Stability against breakup of charges (+4, −1, −1, −2) of masses (10, 1.5, 1, 1)

Four point charges move in continuous three-dimensional space, with H = Σ pᵢ²/2mᵢ + Σᵢ<ⱼ qᵢqⱼ/rᵢⱼ and ħ = 1. Particles 1 to 4 have charges +4, −1, −1, −2 and masses 10, 1.5, 1, 1. E is the bottom of the spectrum, at zero total momentum. Labels such as 12 name groups of particles. Is there a bound state, and by how much?

All bounds are rounded outwards (lower ones down, upper ones up). Percentages come from the printed numbers and, except the first trial function's, are rounded down.

By the HVZ theorem the continuum starts at the lowest breakup into two fragments. A trial energy proves binding only against lower bounds on those. A fragment with no attraction counts as 0, and a pair with attraction −g/r and ν = 1/mᵢ + 1/mⱼ has −g²/(2ν). Triples are bounded below by a verified local energy (Barta) or by their pairs. Upper bounds come from Gaussians or from their own breakups. Rounded outwards:
12: g = 4, ν = 23/30, energy [−10.435, −10.434]
13: g = 4, ν = 1.1, energy [−7.273, −7.272]
14: g = 8, ν = 1.1, energy [−29.091, −29.090]
123: [−15.233, −15.209], at least 45% below its pair 12
124: [−32.890, −32.813], at least 12% below its pair 14
134: [−31.392, −31.323], at least 7.6% below its pair 14

The breakups are:
fragments | their charges | energy
124 + 3 | +1, −1 | [−32.890, −32.813]
134 + 2 | +1, −1 | [−31.392, −31.323]
14 + 23 | +2, −2 | [−29.091, −29.090]
123 + 4 | +2, −2 | [−15.233, −15.209]
12 + 34 | +3, −3 | [−10.435, −10.434]
13 + 24 | +3, −3 | [−7.273, −7.272]
234 + 1 | −4, +4 | 0
The lowest is 124 + 3. If the lowest breakup has oppositely charged fragments, their 1/r tail binds them. Here every breakup is of that type. So the system is bound whatever a trial function gives.

A first trial function is exp(−Σ aᵢⱼrᵢⱼ²), with a₁₂ = 2.9, a₁₃ = 0.36, a₁₄ = 14 and the rest zero. Its kinetic energy is (3/2)Σaν ≈ (3/2)(2.9 × 23/30 + 0.36 × 1.1 + 14 × 1.1) ≈ 27.0. Each ⟨1/r⟩ is √(8/(πΩ)), where Ω is the pair's resistance in a network of conductances aᵢⱼ: Ω₁₂ = 0.3448, Ω₁₃ = 2.778, Ω₁₄ = 0.07143, Ω₂₃ = 3.123, Ω₂₄ = 0.4163, Ω₃₄ = 2.849. The potential energy is −4 × 2.718 − 4 × 0.9574 − 8 × 5.971 + 0.9030 + 2 × 2.473 + 2 × 0.9454 ≈ −54.7. The total, about −27.7, is 16% short of −32.890.

Sums of such Gaussians, with every aᵢⱼ locally optimized as a random search adds terms, under a growing cap on their widths, give in ball arithmetic the upper bounds U. Margins are relative, and rounded down.
Gaussians | U | margin below −32.890 | below −32.813 (no proof) | seconds
1 | −27.7 | −15.8% | −15.6% | 0.02
3 | −32.0 | −2.71% | −2.48% | 0.08
8 | −33.1 | 0.638% | 0.874% | 0.3
20 | −33.471 | 1.76% | 2.00% | 1.0
60 | −33.570 | 2.06% | 2.30% | 2.8
200 | −33.579 | 2.09% | 2.33% | 11

U first passes −32.890 with eight Gaussians. The system is bound, by at least 0.689. A separate splitting of H into triples gives E ≥ −33.81, so the binding energy is at most 0.997.

In the last trial state (⟨1/r⟩ is rounded so as to raise the energy, and ⟨r⟩ is uncertified):
pairs | qᵢqⱼ | ⟨1/r⟩ | ⟨r⟩ | ⟨r⟩ of the pair alone
12 | −4 | 3.5927 | 0.451 | 0.288
13 | −4 | 1.6315 | 1.03 | 0.413
14 | −8 | 6.9870 | 0.218 | 0.206
23 | +1 | 1.2411 | 1.16 | –
24 | +2 | 2.7386 | 0.517 | –
34 | +2 | 1.4578 | 1.06 | –